3-state Potts model on the square-hexagon-dodecagon lattice, with J₁, J₁′, J₂, J₃ and J₄

The infinite square-hexagon-dodecagon lattice has sites (1,−4), (3,−4), (4,−3), (4,−1), (−4,1), (3,1), (4,2), (−4,3), (1,3), (−3,4), (−1,4), (2,4), repeated with periods (5,5) and (−5,10), with metric R² = x² + xy + y². Each site has one of 3 colours s, and H = Σ J δ(sᵢ, sⱼ), counting each pair once, with couplings labelled by symmetry class.

class | R² | example | pairs per site
1 | 3 | (3,1) to (4,2) | 1/2
1′ | 3 | (4,−1) to (3,1) | 1/2
2 | 4 | (3,1) to (1,3) | 1/2
3 | 7 | (4,2) to (1,3) | 1/2
4 | 9 | (3,1) to (6,1) | 1

Bound the ground-state energy per site, E₀, for (J₁, J₁′, J₂, J₃, J₄) = (3, −2, −1, −1, −1) and (−6, −1, −5, 2, 1).

With spatial averages P = ⟨δ(sᵢ, sⱼ)⟩, the energy per site is E = (1/2)J₁P₁ + (1/2)J₁′P₁′ + (1/2)J₂P₂ + (1/2)J₃P₃ + J₄P₄. An inequality that holds in every state of a small cluster can be averaged over all the cluster's symmetry images. That makes it a linear constraint on these moments in any configuration, periodic or not. Below, a, b, c, … are the values on a cluster's sites, in order, and brackets give the classes of their pairs. Each step adds a constraint that the last optimum violates, and minimizes E again. The steps were picked from a wider search, with the final certificate known.

For (3, −2, −1, −1, −1), E = (3/2)P₁ − P₁′ − (1/2)P₂ − (1/2)P₃ − P₄. Term by term, E ≥ −3 at the moments (P₁, P₁′, P₂, P₃, P₄) = (0, 1, 1, 1, 1).
On the triangle a (4,−1), b (3,1), c (4,2) [bc in class 1; ab in 1′; ac in 4], weights −1, 1, 1 give ⟨Σ N²⟩ = 3 + 2P₁ − 2P₁′ − 2P₄ ≥ 1, or L₁ = 1 + P₁ − P₁′ − P₄ ≥ 0. Here N is the total weight of the sites of one colour, and 3 integers with a given sum have the least Σ N² when as equal as possible. It was −1 at the last optimum; now linear programming gives E ≥ −2 at (0, 1, 1, 1, 0).
On the right triangle a (3,1), b (4,2), c (1,3) [ab in 1; ac in 2; bc in 3], weights 1, 1, −1 give ⟨Σ N²⟩ = 3 + 2P₁ − 2P₂ − 2P₃ ≥ 1, or L₂ = 1 + P₁ − P₂ − P₃ ≥ 0. It was −1; now E ≥ −3/2 at (0, 1, 1, 0, 0).
The certificate is E + 3/2 = L₁ + (1/2)L₂, in which no term is negative. From above, a search of periodic cells suggests colour 1 where 4x − y ≡ 4, 7, 8, 11 mod 15; otherwise colour 2 (12-site cell). Per cell 0 of 6, 0 of 6, 0 of 6, 6 of 6 and 12 of 12 pairs are alike, and the moments are (0, 0, 0, 1, 1), so E₀ = −3/2.
Relative to the ordering energy (a uniformly random configuration’s energy minus this one’s), −1/2 + 3/2 = 1, the gap went 150%, 50%, 0, and dropping one constraint reopens it to 100% (L₁) or 50% (L₂).

For (−6, −1, −5, 2, 1), E = −3P₁ − (1/2)P₁′ − (5/2)P₂ + P₃ + P₄. With L₁ and L₂, E ≥ −6 at (1, 1, 1, 0, 0).
On the sites of L₂, weights −1, 1, 1 give ⟨Σ N²⟩ = 3 − 2P₁ − 2P₂ + 2P₃ ≥ 1, or L₃ = 1 − P₁ − P₂ + P₃ ≥ 0. It was −1; now E ≥ −5 at (1, 1, 1, 1, 0).
On the sites of L₁, weights 1, −1, 1 give ⟨Σ N²⟩ = 3 − 2P₁ − 2P₁′ + 2P₄ ≥ 1, or L₄ = 1 − P₁ − P₁′ + P₄ ≥ 0. It was −1; now E ≥ −9/2 at (1, 0, 1, 1, 0).
The certificate is E + 9/2 = L₃ + (1/2)L₄ + (3/2)(1 − P₁) + (3/2)(1 − P₂) + (1/2)P₄. Take colour 1 at (3,1), (4,2), (1,3), (2,4); colour 2 at (4,−3), (4,−1), (1,6), (1,8); otherwise colour 3, with periods (5,5), (−5,10) (12-site cell). Per cell 6 of 6, 0 of 6, 6 of 6, 6 of 6 and 0 of 12 pairs are alike, which matches the optimum, so E₀ = −9/2.
Relative to the ordering energy, −4/3 + 9/2 = 19/6, the gap went 47%, 16%, 0, and dropping one constraint reopens it to 32% (L₃) or 16% (L₄). For general couplings the multipliers are J₃/2 on L₃, −J₁′/2 on L₄, (J₁′ − J₁ − J₃)/2 on (1 − P₁), (−J₂ − J₃)/2 on (1 − P₂) and (J₁′ + 2J₄)/2 on P₄. Varying J₄ alone, the proof holds for J₄ ≥ 1/2.

The searches whose results were kept took under 0.01 s, with candidate clusters and inequalities already listed.